Moment bounds for a linear bridge between formally t₂g² and t₂g³ ions

The cluster has eight orbitals and nine electrons, with model parameters in eV:
- ions A and B: orbitals xz, yz and xy at ε = −4.6, with xz and yz raised by 1; U = 4, J = 0.6
- ligand L: orbitals x and y at ε = 0; no interaction
Each atom has Σ εᵢnᵢ + U Σ nᵢ↑nᵢ↓, plus Kanamori's (U − 5J/2)nᵢnⱼ − 2J Sᵢ·Sⱼ + J(c†ᵢ↑c†ᵢ↓cⱼ↓cⱼ↑ + h.c.) for each pair of its orbitals. The hopping −t Σσ (c†ᵢσ cⱼσ + h.c.) has t = 0.7 for A(xz)–L(x), A(yz)–L(y), B(xz)–L(x) and B(yz)–L(y).

E(S) is this finite model's lowest energy with total spin S, measured from −11.2 eV, the rounded minimum without hopping. Do high-degree operators on single atoms or bilinears between atoms give the better lower bound?

Bounds are rounded outwards (lower ones down, upper ones up). Gaps and percentages come from the printed numbers, and those marked ≤ are rounded up.

Writing n(s) for n electrons with spin s, the interacting atoms have these lowest energies at and near their fillings:
- A and B: 1(1/2) at −4.6; 2(0) at −5.452; 2(1) at −6; 3(1/2) at −3.966; 3(3/2) at −5.2; 4(0) at 1; 4(1) at −0.2

Without hopping, a lowest state has 2(1) on A, 4(0) on L and 3(3/2) on B, at −6 − 5.2. With it, numerical eigenvectors give E(1/2) ≤ −0.98622, E(3/2) ≤ −1.06023, E(5/2) ≤ −1.12479 and E(7/2) ≤ 0.6409. For certified lower bounds we minimize ⟨H⟩ over symmetric moments that make ⟨X†Y⟩ positive semidefinite for X and Y in one list for the whole cluster, in a state annihilated by Σnᵢ − 9, by the total Sᶻ − S and S⁺, and by operators that lead to an impossible sector. The list always has 1, c, c† and the bilinears within each atom.

One route adds the bilinears between atoms, which gives the D, Q and G conditions. The other makes each interacting atom's density matrix positive, and adds the spin-½ parts of its cubic operators c†cc and quintic ones c†c†ccc, with adjoints, in which just one orbital, a hopping one, appears an odd number of times. For example, with A's orbitals numbered in order, the commutator of c₁↑ with that atom's energy is −3.6c₁↑ + 4n₁↓c₁↑ + 2.2n₂↑c₁↑ + 2.8n₂↓c₁↑ − 0.6S⁻₂c₁↓ + 0.6c†₁↓c₂↓c₂↑ + 2.2n₃↑c₁↑ + 2.8n₃↓c₁↑ − 0.6S⁻₃c₁↓ + 0.6c†₁↓c₃↓c₃↑. Spin dressing adds Sᶻc↑ + S⁻c↓, with an ion's spin and another atom's hopping electron.

constraints | moments for each S | seconds | E(1/2) ≥ | E(3/2) ≥ | E(5/2) ≥ | gap/|E(5/2)|
atomic density matrices | 132, 132, 132 | 0.3 | −2.630 | −2.388 | −1.794 | 59%
those + cubic | 216, 216, 216 | 0.7 | −1.492 | −1.461 | −1.1757 | 4.5%
those + cubic + quintic | 938, 938, 938 | 8.5 | −1.456 | −1.423 | −1.1672 | 3.8%
DQG | 208, 208, 208 | 0.7 | −1.305 | −1.309 | −1.12523 | 0.039%
DQG + atomic density matrices | 246, 246, 246 | 1.2 | −1.163 | −1.205 | −1.12523 | 0.039%
both routes | 1024, 1024, 1024 | 11 | −1.122 | −1.1521 | −1.12523 | 0.039%
both + spin dressing | 1209, 1209, 1209 | 20 | −1.103 | −1.1412 | −1.12522 | 0.038%

For the sextet, which hopping takes down to −1.12 eV, DQG ends within 0.44 meV, while the atomic route leaves 42.41 meV. The trial states put the quartet 64.56 meV above the sextet, but the best bracket on E(3/2) is 80.97 meV wide, so the table doesn't prove that order. These are some uncertified optimal moments for S = 5/2, each rounded on its own, where a hop is Σσ (c†c + h.c.).

mean of | first row | with cubic | DQG | last row | trial state, symmetrized
electrons in A(xz) | 0.954 | 0.863 | 0.847 | 0.847 | 0.847
electrons in A(xy) | 1.000 | 1.000 | 1.000 | 1.000 | 1.000
electrons in L(x) | 1.592 | 1.773 | 1.805 | 1.805 | 1.805
spin squared on A | 3.494 | 3.128 | 3.087 | 3.087 | 3.087
hop A(xz)–L(x) | 0.915 | 0.640 | 0.611 | 0.611 | 0.611
spin product of A and B | 0.793 | 1.499 | 1.676 | 1.676 | 1.676

Scaling every hopping changes the comparison as follows.

S | factor | E(S) ≤ | with cubic | gap | DQG | gap
1/2 | 0.25 | −0.0866 | −0.1545 | 78% | −0.600 | 593%
1/2 | 0.5 | −0.3082 | −0.515 | 67% | −0.745 | 142%
1/2 | 2 | −2.9749 | −3.982 | 34% | −3.278 | 10%
1/2 | 4 | −8.9094 | −10.268 | 15% | −9.212 | 3.4%
3/2 | 0.25 | −0.0976 | −0.1480 | 52% | −0.598 | 513%
3/2 | 0.5 | −0.3408 | −0.498 | 46% | −0.742 | 118%
3/2 | 2 | −3.0816 | −3.934 | 28% | −3.297 | 7.0%
3/2 | 4 | −9.3417 | −10.028 | 7.3% | −9.4097 | 0.73%
5/2 | 0.25 | −0.10830 | −0.1113 | 2.8% | −0.10833 | ≤0.03%
5/2 | 0.5 | −0.37154 | −0.3852 | 3.7% | −0.37163 | 0.024%
5/2 | 2 | −3.1056 | −3.230 | 4.0% | −3.1080 | 0.077%
5/2 | 4 | −7.9953 | −8.203 | 2.6% | −7.9999 | 0.058%